⁴⁹Cr in the f7/2–p3/2 shell model with a Gaussian force, spin 1/2

⁴⁹Cr is modelled as four protons and five neutrons outside an inert ⁴⁰Ca core, in the finite basis of the orbits 0f7/2 and 1p3/2 at ε = 0 and 2.1 MeV. They interact only through the force v exp(−r₁₂²/b²), for oscillator orbitals of length b, with v = −36, −24, 0 and 0 MeV in triplet-even, singlet-even, triplet-odd and singlet-odd states. Bound E, the lowest of the 1,150 levels with spin I = 1/2.

Bounds are rounded outwards (lower ones down, upper ones up). Gaps come from the printed numbers.

Diagonal elements of the interaction V, in MeV:
f7/2–f7/2, J = 0…7: −1.58, −1.42, −0.67, −1.04, −0.33, −1.00, −0.22, −2.33
f7/2–p3/2, J = 2…5: −1.00, −1.18, −0.57, −2.30 (T = 0) and −0.97, −0.18, −0.36, 0 (T = 1)
p3/2–p3/2, J = 0…3: −1.47, −1.39, −0.47, −2.10
Between J = 0 pairs in f7/2, p3/2, V ≈ [−1.58, −0.53; −0.53, −1.47].

Average over all determinants of protons (f7/2)⁴, neutrons (f7/2)⁵. Pair counts times means of the unrounded V, isospin 0 then 1, are 11.25·(−1.596) + 24.75·(−0.385) for f7/2–f7/2. With Σε = 0, this centroid, taken without regard to spin, is −27.48.

H is the sum over 36 pairs of V + (ε₁ + ε₂)/8, whose lowest eigenvalues, with their (J, T), are at least −2.418 (5, 0), −2.329 (7, 0), −2.106 (3, 0) and −1.880 (0, 1). So E ≥ 36·(−2.418) ≥ −87.05.

Minimizing ⟨H⟩ over two-body density matrices that obey necessary conditions gives a lower bound. Coupled to good angular momentum, the matrix has 30 entries, with ⟨I²⟩ = 3/4 and ⟨T²⟩ ≥ 3/4. D, Q and G require ⟨O†O⟩ ≥ 0 for O = aa, a†a† and a†a, and T1 and T2 require ⟨O†O + OO†⟩ ≥ 0 for a†a†a† and a†a†a, in blocks labelled by the rank and isospin of O. Where a row's optimum clearly violates a block not yet imposed, one is named.
conditions | blocks, largest size | E ≥ | gap | violated eigenvalue | time
D | 12, 3 | −68.41 | 837% | G(1, 0): −3.3 | 20 ms
DQ | 24, 3 | −68.41 | 837% | G(1, 0): −3.3 | 30 ms
DG | 28, 4 | −39.08 | 165% | T2(5/2, 1/2): −0.19 | 40 ms
DQG | 40, 4 | −39.08 | 165% | T2(5/2, 1/2): −0.19 | 40 ms
+T1 | 58, 12 | −38.36 | 149% | T2(5/2, 1/2): −0.13 | 90 ms
+T2 | 79, 34 | −35.66 | 87% | – | 0.3 s
From above, diagonalization (31,051 states, 8 s) gives −31.85. So −35.66 ≤ E ≤ −31.85 MeV, with the lower bound from the +T2 row, whose own certificate isn't printed. Gaps to that upper bound are shares of 4.37 MeV, the trial state's gain below the centroid.

In the trial state, the DQG certificate's squares make up its gap of 7.23 MeV (G 77%, D 23%). Of its 16 G blocks, these matter most. Listed, from unrounded values, are the lowest eigenvalue at the DQ optimum, the MeV lost if the block is dropped, its squares' value in the trial state, and the main transitions in its leading square.
block | eigenvalue | loss | value | transitions
(1, 1) | −1.21 | 2.1 | 1.44 | 60% f7/2→f7/2, 40% p3/2→p3/2
(3, 0) | −3.34 | 1.5 | 0.96 | 44% f7/2→f7/2, 38% p3/2→f7/2, 12% p3/2→p3/2
(5, 0) | −1.64 | 0.53 | 0.32 | 52% f7/2→f7/2, 37% p3/2→f7/2, 11% f7/2→p3/2
(3, 1) | −0.80 | 0.40 | 0.94 | 49% p3/2→p3/2, 24% f7/2→f7/2, 23% p3/2→f7/2
(2, 1) | −0.28 | 0.26 | 0.94 | 55% p3/2→f7/2, 23% f7/2→f7/2, 20% p3/2→p3/2
(2, 0) | −1.64 | 0.21 | 0.36 | 71% p3/2→f7/2, 22% f7/2→p3/2, 4% f7/2→f7/2
(1, 0) | −3.34 | 0.071 | 0.19 | 100% p3/2→p3/2
(5, 1) | −0.28 | 0.026 | 0.38 | 57% p3/2→f7/2, 27% f7/2→f7/2, 16% f7/2→p3/2

The orbits' occupations (uncertified), and the number of pairs in the fullest J = 0 isotriplet:
optimum | f7/2 | p3/2 | pairs
DQ | 5.18 | 3.82 | 24.00
DQG | 7.42 | 1.58 | 3.38
+T1 | 7.52 | 1.48 | 3.17
+T2 | 8.32 | 0.68 | 2.31
diagonalization | 7.42 | 1.58 | 1.71

The lowest level of each of these spins, with the same H, has these two lower bounds and upper bound:
I | DQG | +T2 | E ≤
1/2 | −39.08 | −35.66 | −31.85
3/2 | −39.04 | −35.66 | −32.13
5/2 | −38.96 | −35.59 | −33.82
7/2 | −38.86 | −35.47 | −33.64
9/2 | −38.73 | −35.32 | −33.21
11/2 | −38.57 | −35.13 | −32.97
13/2 | −38.37 | −34.89 | −32.46
These figures can't order I = 1/2, 3/2, 7/2, 9/2, 11/2 or 13/2 against I = 5/2.